Power iteration with two-sided bounds for the spin-1 XXZ model on a triangle with a tail

The bonds ⟨ij⟩ are 1–2, 1–3, 2–3, 3–4. H = Σ J [Δ SᵢᶻSⱼᶻ − SᵢˣSⱼˣ − SᵢʸSⱼʸ], in the sector whose total Sᶻ is N below its maximum. Enclose the lowest eigenvalue E₀ for
  (a) N = 2; J = 2; Δ = 1
  (b) N = 2; J = 2; Δ = 0
  (c) N = 2; J = 2; Δ = 1/2

Bounds are rounded outwards (lower ones down, upper ones up). Percentages come from the rounded numbers as printed.

(a) Label each site by its number m of steps down from Sᶻ = 1, and write each coefficient as ψ times the root of the product of the binomial coefficients C(2, m). No off-diagonal element is positive, so by Perron–Frobenius some ground state is nonnegative and has every symmetry. Up to the site permutation (1 2), the amplitudes (with their weights) are ψ₁ on 2000 (2), ψ₂ on 1100 (4), ψ₃ on 1010 (8), ψ₄ on 1001 (8), ψ₅ on 0020 (1), ψ₆ on 0011 (4), ψ₇ on 0002 (1). The weight w counts the configurations that share an amplitude, times that product. H is symmetric for the squared norm Σ wψ², and ⟨H⟩ = Σ wψ(Hψ)/Σ wψ². On the amplitudes, H acts as
  (Hψ)₁ = −4ψ₂ − 4ψ₃
  (Hψ)₂ = −2ψ₁ + 2ψ₂ − 4ψ₃
  (Hψ)₃ = −ψ₁ − 2ψ₂ − 2ψ₃ − 2ψ₄ − ψ₅
  (Hψ)₄ = −2ψ₃ − 2ψ₆
  (Hψ)₅ = −8ψ₃ − 4ψ₅ − 4ψ₆
  (Hψ)₆ = −4ψ₄ − ψ₅ + 2ψ₆ − ψ₇
  (Hψ)₇ = −4ψ₆ + 4ψ₇

For any positive ψ, E₀ lies between the least and the greatest ratio Hψ/ψ (Collatz–Wielandt), taken entry by entry. A well-chosen constant minus H amplifies the ground state. Apply 2 − H repeatedly, removing common factors. Each row gives valid bounds, rounded outwards, with the first entry that sets each, and the best are kept:
ψ | Hψ | least ratio | greatest ratio
(1, 1, 1, 1, 1, 1, 1) | (−8, −4, −8, −4, −16, −4, 0) | −16.0000 (ψ₅) | 0.0000 (ψ₇)
(5, 3, 5, 3, 9, 3, 1) | (−32, −24, −36, −16, −88, −16, −8) | −9.7778 (ψ₅) | −5.3333 (ψ₄)
(21, 15, 23, 11, 53, 11, 5) | (−152, −104, −172, −68, −440, −80, −24) | −8.3019 (ψ₅) | −4.8000 (ψ₇)
(97, 67, 109, 45, 273, 51, 17) | (−704, −496, −812, −320, −2168, −368, −136) | −8.0000 (ψ₇) | −7.1111 (ψ₄)
The last ψ has ⟨H⟩ = −1762016/233244 ≤ −7.5543.

Hence −8 ≤ E₀ ≤ −7.5543, a gap of 13% of the trial energy's depth below the best unsymmetrized configuration (at −4). Numerically (uncertified) E₀ ≈ −7.5704, so the lower bound has 96% of the slack.

(b) Now
  (Hψ)₁ = −4ψ₂ − 4ψ₃
  (Hψ)₂ = −2ψ₁ − 4ψ₃
  (Hψ)₃ = −ψ₁ − 2ψ₂ − 2ψ₃ − 2ψ₄ − ψ₅
  (Hψ)₄ = −2ψ₃ − 2ψ₄ − 2ψ₆
  (Hψ)₅ = −8ψ₃ − 4ψ₆
  (Hψ)₆ = −4ψ₄ − ψ₅ − ψ₇
  (Hψ)₇ = −4ψ₆

Apply 1 − H repeatedly:
ψ | Hψ | least ratio | greatest ratio
(1, 1, 1, 1, 1, 1, 1) | (−8, −6, −8, −6, −12, −6, −4) | −12.0000 (ψ₅) | −4.0000 (ψ₇)
(9, 7, 9, 7, 13, 7, 5) | (−64, −54, −68, −46, −100, −46, −28) | −7.7143 (ψ₂) | −5.6000 (ψ₇)
(73, 61, 77, 53, 113, 53, 33) | (−552, −454, −568, −366, −828, −358, −212) | −7.5617 (ψ₁) | −6.4242 (ψ₇)
(625, 515, 645, 419, 941, 411, 245) | (−4640, −3830, −4724, −2950, −6804, −2862, −1644) | −7.4369 (ψ₂) | −6.7102 (ψ₇)
The last ψ has ⟨H⟩ = −59464512/8196028 ≤ −7.2552.

Hence −7.4369 ≤ E₀ ≤ −7.2552, a gap of 2.5% of the trial energy's depth below the best unsymmetrized configuration (at 0). Numerically E₀ ≈ −7.2636, so the lower bound has 95% of the slack.

(c) Now
  (Hψ)₁ = −4ψ₂ − 4ψ₃
  (Hψ)₂ = −2ψ₁ + ψ₂ − 4ψ₃
  (Hψ)₃ = −ψ₁ − 2ψ₂ − 2ψ₃ − 2ψ₄ − ψ₅
  (Hψ)₄ = −2ψ₃ − ψ₄ − 2ψ₆
  (Hψ)₅ = −8ψ₃ − 2ψ₅ − 4ψ₆
  (Hψ)₆ = −4ψ₄ − ψ₅ + ψ₆ − ψ₇
  (Hψ)₇ = −4ψ₆ + 2ψ₇

Apply 2 − H repeatedly:
ψ | Hψ | least ratio | greatest ratio
(1, 1, 1, 1, 1, 1, 1) | (−8, −5, −8, −5, −14, −5, −2) | −14.0000 (ψ₅) | −2.0000 (ψ₇)
(10, 7, 10, 7, 16, 7, 4) | (−68, −53, −74, −41, −140, −41, −20) | −8.7500 (ψ₅) | −5.0000 (ψ₇)
(88, 67, 94, 55, 172, 55, 28) | (−644, −485, −692, −353, −1316, −365, −164) | −7.6512 (ψ₅) | −5.8571 (ψ₇)
The last ψ has ⟨H⟩ = (−113344 − 129980 − 520384 − 155320 − 226352 − 80300 − 4592)/(15488 + 17956 + 70688 + 24200 + 29584 + 12100 + 784) ≤ −7.2029.

Hence −7.6512 ≤ E₀ ≤ −7.2029, a gap of 8.6% of the trial energy's depth below the best unsymmetrized configuration (at −2). Numerically E₀ ≈ −7.2361, so the lower bound has 93% of the slack.